Twelve spin-½ fermions on Haldane's sphere at 2l = 9 with Gaussian repulsion, total spin 1

N = 12 spin-½ fermions share the 10 orbitals of one Landau level on a sphere, a finite shell with l = 9/2. That is one flux quantum above the value 2l = (3/4) N − 1 of the singlet ν = 4/3 state. With n_m the number of pairs of angular momentum 2l − m (spin triplets for odd m, singlets otherwise), and Haldane's pseudopotentials V_m as coefficients,
H = 0.856 n₀ + 0.742 n₁ + 0.652 n₂ + 0.58 n₃ + 0.525 n₄ + 0.482 n₅ + 0.449 n₆ + 0.426 n₇ + 0.412 n₈ + 0.404 n₉.
These are the rounded values for exp(−r²/18) in the n = 0 Landau level, with r the chord in magnetic lengths ℓ and radius √(9/2). There is no neutralizing background. Bound the lowest energy E with total spin S = 1.

Bounds are rounded outwards (lower ones down, upper ones up), and the certificate's constant down. Gaps come from the printed numbers, and the shares of the excess are rounded to sum to 100%.

The 10 numbers n_m ≥ 0 sum to 66, of which S(S + 1)/2 + 3N(N − 2)/8 = 46 are triplets. Spread evenly over the pair states they give 40.789, the mean energy of all 20,790 states with S = S_z = 1. The best S = 1 vector in 1,810 occupation states (0.6 s) gives E ≤ 40.049. Gaps to the upper bound are given as shares of the 0.740 gained below that mean.

Minimizing ⟨H⟩ over mean n_m, under conditions that every state obeys, bounds E from below. The rank-k density multipole has the square G_k = 12 + 2 Σ R_k(m) n_m ≥ 0, where the 6j symbol in R_k(m) = 10(−1)^m{9/2 9/2 9−m; 9/2 9/2 k} makes it a polynomial in x = (9 − m)(10 − m)/49.5 − 1: R₁ = x, R₂ = (99 x² + 2 x − 33)/64. The spin density gives G′_k = 36 + 2 (Σ_triplet − 3 Σ_singlet) R_k n_m ≥ 0. The eight holes form h_m = n_m − (1/5) w_m ≥ 0 pairs in a channel of w_m states, so n₀ ≥ 19/5, n₁ ≥ 51/5, n₂ ≥ 3 and so on.
With G₁ alone, the minimum 39.319 has n₂ = 219/13, n₃ = 46 and n₄ = 41/13, where R₁ ≈ 0.131, −0.152, −0.394 and G₁ = 0.
With G₁ and G₂ alone, the minimum 39.991 has n₁ ≈ 16.94, n₂ = 20, n₃ ≈ 15.01 and n₉ ≈ 14.05, where R₂ ≈ −0.182, −0.485, −0.485, 1.000 and G₁ = G₂ = 0.
With G₁, …, G₃ alone, the minimum 40.006 has n₀ = 149/65, n₁ = 677/30, n₃ = 772/35, n₆ ≈ 17.71 and n₉ ≈ 1.38, where R₃ ≈ 0.294, −0.490, 0.186, 0.092, −1.000 and G₁ = G₂ = G₃ = 0.
With G₁, …, G₆ alone, the minimum 40.008 has n₀ ≈ 6.14, n₁ ≈ 10.83, n₂ ≈ 6.51, n₃ ≈ 28.15, n₆ ≈ 7.35, n₇ ≈ 0.454 and n₉ ≈ 6.57, where R₆ ≈ 0.010, −0.087, 0.288, −0.425, −0.186, −0.485, 1.000 and G₁ = G₂ = G₃ = G₅ = G₆ = 0.
Each row gives the bound, and the multipole that its minimum violates most (relative to its constant term), both from unrounded n_m.
conditions | E ≥ | gap | worst multipole | time
G_k, k ≤ 1 | 39.319 | 99% | G₂ = −51 | <1 ms
G_k, k ≤ 2 | 39.991 | 7.8% | G₃ = −38 | <1 ms
G_k, k ≤ 3 | 40.006 | 5.8% | G₆ = −15 | <1 ms
G_k, k ≤ 4 | 40.006 | 5.8% | G₇ = −14 | <1 ms
G_k, k ≤ 5 | 40.006 | 5.8% | G₇ = −14 | 1 ms
G_k, k ≤ 6 | 40.008 | 5.5% | G₇ = −20 | 1 ms
G_k, k ≤ 8 | 40.013 | 4.9% | G₉ = −5.9 | 2 ms
G_k, k ≤ 9 | 40.014 | 4.7% | all ≥ 0 | 2 ms
all G_k, G′_k | 40.014 | 4.7% | all ≥ 0 | 3 ms
+ holes | 40.017 | 4.3% | all ≥ 0 | 5 ms
Onsager's choice, subtracting the potential's own multipole expansion, gives 39.993 (gap 7.6%).

A rounded certificate for the full linear program subtracts
0.12721 G₁ + 0.01381 G₂ + 0.00051 G₃ + 0.00014 G₆ + 0.0001 G₇ + 0.00009 G′₅ + 0.00011 h₀ + 0.00079 h₅ − 0.00044 (triplets − 46)
from H, leaving the constant −1.72004 and pair energies ≥ 0.63235. So E ≥ 66·0.63235 − 1.72004 ≥ 40.015. The best trial state's excess of 0.034 over that sits, by unrounded values, in G₂ (41%), G₁ (31%), h₅ (10%), G₃ (5%), G′₅ (3%) and G₆ (3%), with the other 7% in smaller terms. The unrounded certificate, which isn't printed, proves the stronger 40.017.

For cubic O, O†O + OO† has no three-body part, so it constrains the n_m too. Its positivity for O = a†a†a† (T1: 22 blocks up to 3×3, 40 ms) gives 40.018 (gap 4.2%). Adding O = a†a†a (T2: 27 blocks up to 10×10, 0.1 s) gives 40.027 (gap 3.0%). In all, 40.027 ≤ E ≤ 40.049, with the lower bound from the run with T2, whose own certificate isn't printed.

The mean n_m at each optimum, and the structure factor from all the unrounded n_m (uncertified):
m | x | spread evenly | linear program | + T1, T2 | best trial
0 | 0.82 | 6.91 | 3.80 | 3.80 | 4.14
1 | 0.45 | 17.38 | 17.15 | 18.05 | 17.38
2 | 0.13 | 5.45 | 6.46 | 6.21 | 7.39
3 | −0.15 | 13.29 | 17.97 | 14.18 | 12.75
4 | −0.39 | 4.00 | 2.52 | 5.00 | 4.88
5 | −0.60 | 9.20 | 5.40 | 8.12 | 9.33
6 | −0.76 | 2.55 | 5.51 | 3.47 | 2.63
7 | −0.88 | 5.11 | 3.93 | 4.66 | 5.42
8 | −0.96 | 1.09 | 1.71 | 1.51 | 0.97
9 | −1.00 | 1.02 | 1.55 | 0.99 | 1.11
G_k/12 for k = 1, …, 9, linear program: 0, 0, 0, 0.95, 0.54, 0, 0, 0.92, 0.76.
+ T1, T2: 0.00, 0.03, 0.23, 0.47, 0.40, 0.37, 0.48, 0.61, 0.63.
Best trial: 0.01, 0.08, 0.27, 0.43, 0.54, 0.59, 0.57, 0.51, 0.40.

The same conditions, spin by spin:
S | E ≥ | E ≤
0 | 40.027 | 40.037
1 | 40.027 | 40.049
2 | 40.026 | 40.044
3 | 40.026 | 40.067
4 | 40.027 | 40.075
No spin is excluded for the ground state. A Zeeman term −B S_z forces S = 4 when B > 0.049.